A lower bound worked in full for HSN⁺ with N–S–H at 150°, (3e, 3o)

The model geometry is Cs, with these bond lengths in Å: N–S 1.53; S–H 1.40. Angle: H–S–N 99°. From there the angle N–S–H is set to 150°. H is the Coulomb Hamiltonian of 3 electrons in the 3 natural orbitals of a ²A′ CASSCF/cc-pVDZ solution, with 10 inner orbitals (9 a′, 1 a″) kept full.

Orbitals (Cs labels; main atomic weights):
1 (a″): π(N–S); S 3p 54%, N 2p 45%
2 (a′): on N; N 2p 86%
3 (a″): π*(N–S); N 2p 54%, S 3p 45%

With E_pq = Σ_σ a†_pσ a_qσ, and leaving out the constant energy of the nuclei and inner orbitals, H = Σ h_pq E_pq + ½ Σ (pq|rs)(E_pq E_rs − δ_qr E_ps). The integrals below, rounded to whole millihartrees (mEh), define this finite model, whose lower bounds say nothing about the continuum. Those not related to them by permutation symmetry are zero.
h₁₁ = −1691, h₂₂ = −1668, h₃₃ = −1484, h₁₃ = 162
(11|11) = 461, (22|22) = 610, (33|33) = 493, (11|22) = 443, (11|33) = 464, (22|33) = 477
(12|12) = 16, (13|13) = 156, (23|23) = 21
(11|13) = −40, (12|23) = −13, (13|22) = −140, (13|33) = −67

Enclose its lowest doublet energy E by a trial state and a certificate short enough to check.

Energy bounds are rounded outwards (lower ones down, upper ones up), and floors on eigenvalues and the certificate's constant are rounded down. Gaps come from the printed energies.

The determinant Φ with occupations |210⟩ has E₀ = 2h₁₁ + h₂₂ + (11|11) + 2(11|22) − (12|12) = −3719. These orthogonal functions have its spin:
E₃₁²Φ/2, with coupling to Φ (13|13) = 156, lies −2h₁₁ + 2h₃₃ − (11|11) + (33|33) − 2(11|22) + 2(22|33) + (12|12) − (23|23) = 509 above it
E₃₂E₂₁Φ, with squared norm 2 and coupling to Φ h₁₃ + (11|13) + (12|23) + (13|22) = −31
On Φ and these, H − E₀ has the lower triangle [0; 156, 509; −31, −19, 390]. The coefficients 1, −0.28, 0.05 give E ≤ −3719 − 49.0474/1.0834 ≤ −3764.27. Full CI, which is numerically exact, gives E ≤ −3765.296, so the correlation energy E₀ − E is 46.296 mEh.

On 3 electrons, H is a sum over pairs of K = (h + h′)/2 + v, where h and h′ act on the pair's two electrons and v is their repulsion. A doublet has on average 1.5 singlet and 1.5 triplet pairs. Each costs at least K's lowest eigenvalue for its spin (the D condition). The normalized pair 11 has 2×(−1691)/2 + 461 = −1230.0, and 12 has (−1691 − 1668)/2 + 443 ± 16. Here are K's blocks, as rounded lower triangles, each with a floor on its eigenvalues that was proved by exact elimination.
Singlet 11, 13, 22, 33: [−1230.0; 58.0, −967.5; 16.0, −18.4, −1058.0; 156.0, 19.8, 21.0, −991.0] ≥ −1312.8
Singlet 12, 23: [−1220.5; −72.0, −1078.0] ≥ −1250.6
Triplet 12, 23: [−1252.5; 46.0, −1120.0] ≥ −1267.0
Triplet 13: −1279.5
So E ≥ −1.5×1312.8 − 1.5×1279.5 ≥ −3888.5, a gap of 266% of the correlation energy.

Holes give the Q condition. The full shell has the Fock elements F₁₁ = −1691 + 461 + 2×443 − 16 + 2×464 − 156 = 412, F₂₂ = −1668 + 610 + 2×443 − 16 + 2×477 − 21 = 745, F₃₃ = −1484 + 493 + 2×464 − 156 + 2×477 − 21 = 714 and F₁₃ = −212, and the energy tr(h + F) = −2972. Its 3 holes have −F for h and the same repulsion, and form 1.5 singlet and 1.5 triplet pairs.
Singlet 11, 13, 22, 33: [49.0; 93.3, 57.0; 16.0, −18.4, −135.0; 156.0, 55.2, 21.0, −221.0] ≥ −293.9
Singlet 12, 23: [−119.5; −47.0, −231.5] ≥ −248.7
Triplet 12, 23: [−151.5; 21.0, −273.5] ≥ −277.1
Triplet 13: −255.0
So E ≥ −2972 − 1.5×293.9 − 1.5×277.1 = −3828.5, a gap of 137%.

Subtracting squares first does better. Let γ_pq = ⟨E_pq⟩ and Γ_pq,rs = Σ_στ ⟨a†_pσ a†_qτ a_sτ a_rσ⟩ = Γ_qp,sr = Γ_rs,pq in a real state, so that ⟨H⟩ = Σ h_pq γ_pq + ½ Σ (pr|qs) Γ_pq,rs. ‖B‖² is ⟨B†B⟩ summed over any spin components, P†_pq = a†_p↑a†_q↓ + a†_q↑a†_p↓ (one term if p = q), and σ_pq = a†_p σ a_q with Pauli's matrices.
s₁ = ‖P†₁₃ + 0.63P†₁₁ + 0.18P†₃₃‖² = 2.4293 − 1.3969γ₁₁ − 1.0324γ₃₃ − 1.62γ₁₃ + 0.19845Γ₁₁,₁₁ + Γ₁₃,₁₃ + Γ₁₃,₃₁ + 0.0162Γ₃₃,₃₃ + 1.26Γ₁₁,₁₃ + 0.1134Γ₁₁,₃₃ + 0.36Γ₁₃,₃₃
s₂ = ‖σ₁₃ − 0.28σ₃₁ + 0.11σ₂₂‖² = 0.2352γ₁₁ + 0.0363γ₂₂ + 3γ₃₃ − 2.1568Γ₁₃,₁₃ − 1.0784Γ₁₃,₃₁ − 0.0363Γ₂₂,₂₂ + 1.68Γ₁₁,₃₃ − 0.3168Γ₁₂,₂₃ − 0.1584Γ₁₂,₃₂
s₃ = ‖P†₂₂ + 0.24P†₁₁‖² = 1.0576 − 0.0576γ₁₁ − γ₂₂ + 0.0288Γ₁₁,₁₁ + 0.5Γ₂₂,₂₂ + 0.24Γ₁₁,₂₂
s₄ = ‖P†₁₁ − 0.68P†₁₃ + 0.29P†₃₃‖² = 2.0089 − 1.4624γ₁₁ − 0.5465γ₃₃ + 1.7544γ₁₃ + 0.5Γ₁₁,₁₁ + 0.4624Γ₁₃,₁₃ + 0.4624Γ₁₃,₃₁ + 0.04205Γ₃₃,₃₃ − 1.36Γ₁₁,₁₃ + 0.29Γ₁₁,₃₃ − 0.3944Γ₁₃,₃₃

In ⟨H⟩ − 143.9s₁ − 71.1s₂ − 34.5s₃ − 15.2s₄, these coefficients change:
constant: −2.4293×143.9 − 1.0576×34.5 − 2.0089×15.2 ≥ −416.6
γ₁₁: −1691 + 1.3969×143.9 − 0.2352×71.1 + 0.0576×34.5 + 1.4624×15.2 ≈ −1482.49
γ₂₂: −1668 − 0.0363×71.1 + 34.5 ≈ −1636.08
γ₃₃: −1484 + 1.0324×143.9 − 3×71.1 + 0.5465×15.2 ≈ −1540.43
γ₁₃: 324 + 1.62×143.9 − 1.7544×15.2 ≈ 530.45
Γ₁₁,₁₁: 230.5 − 0.19845×143.9 − 0.0288×34.5 − 0.5×15.2 ≈ 193.35
Γ₁₃,₁₃: 464 − 143.9 + 2.1568×71.1 − 0.4624×15.2 = 466.42
Γ₁₃,₃₁: 156 − 143.9 + 1.0784×71.1 − 0.4624×15.2 ≈ 81.75
Γ₂₂,₂₂: 305 + 0.0363×71.1 − 0.5×34.5 ≈ 290.33
Γ₃₃,₃₃: 246.5 − 0.0162×143.9 − 0.04205×15.2 ≈ 243.53
Γ₁₁,₁₃: −80 − 1.26×143.9 + 1.36×15.2 ≈ −240.64
Γ₁₁,₂₂: 16 − 0.24×34.5 = 7.72
Γ₁₁,₃₃: 156 − 0.1134×143.9 − 1.68×71.1 − 0.29×15.2 ≈ 15.83
Γ₁₂,₂₃: −26 + 0.3168×71.1 ≈ −3.48
Γ₁₂,₃₂: −280 + 0.1584×71.1 ≈ −268.74
Γ₁₃,₃₃: −134 − 0.36×143.9 + 0.3944×15.2 ≈ −179.81
Sharing each, unrounded, among its equal moments gives new integrals, and a new K.
Singlet 11, 13, 22, 33: [−1095.79; 17.38, −963.30; 7.72, −18.38, −1055.42; 15.83, 60.40, 21.00, −1053.37] ≥ −1101.37
Singlet 12, 23: [−1100.29; −3.49, −1090.26] ≥ −1101.39
Triplet 12, 23: [−1132.29; 0.02, −1132.26] ≥ −1132.30
Triplet 13: at least −1126.79
So E ≥ −416.6 − 1.5×1101.39 − 1.5×1132.30 ≥ −3767.14, a gap of 4.0%, and with the short trial state −3767.14 ≤ E ≤ −3764.27.

What each square buys, with the weights optimized afresh each time:
square | E ≥ with those up to it | E ≥ with all but it
s₁ | −3809.4 | −3877.5
s₂ | −3775.3 | −3796.9
s₃ | −3769.8 | −3775.3
s₄ | −3767.1 | −3769.8

A semidefinite program over all squares of aa, a†a† and a†a (DQG) certifies −3766.196 (a gap of 1.9%, in 0.02 s). Adding T1 and T2′, the sums of two squares of cubic operators whose three-electron terms cancel, gives −3765.297 (exact but for rounding).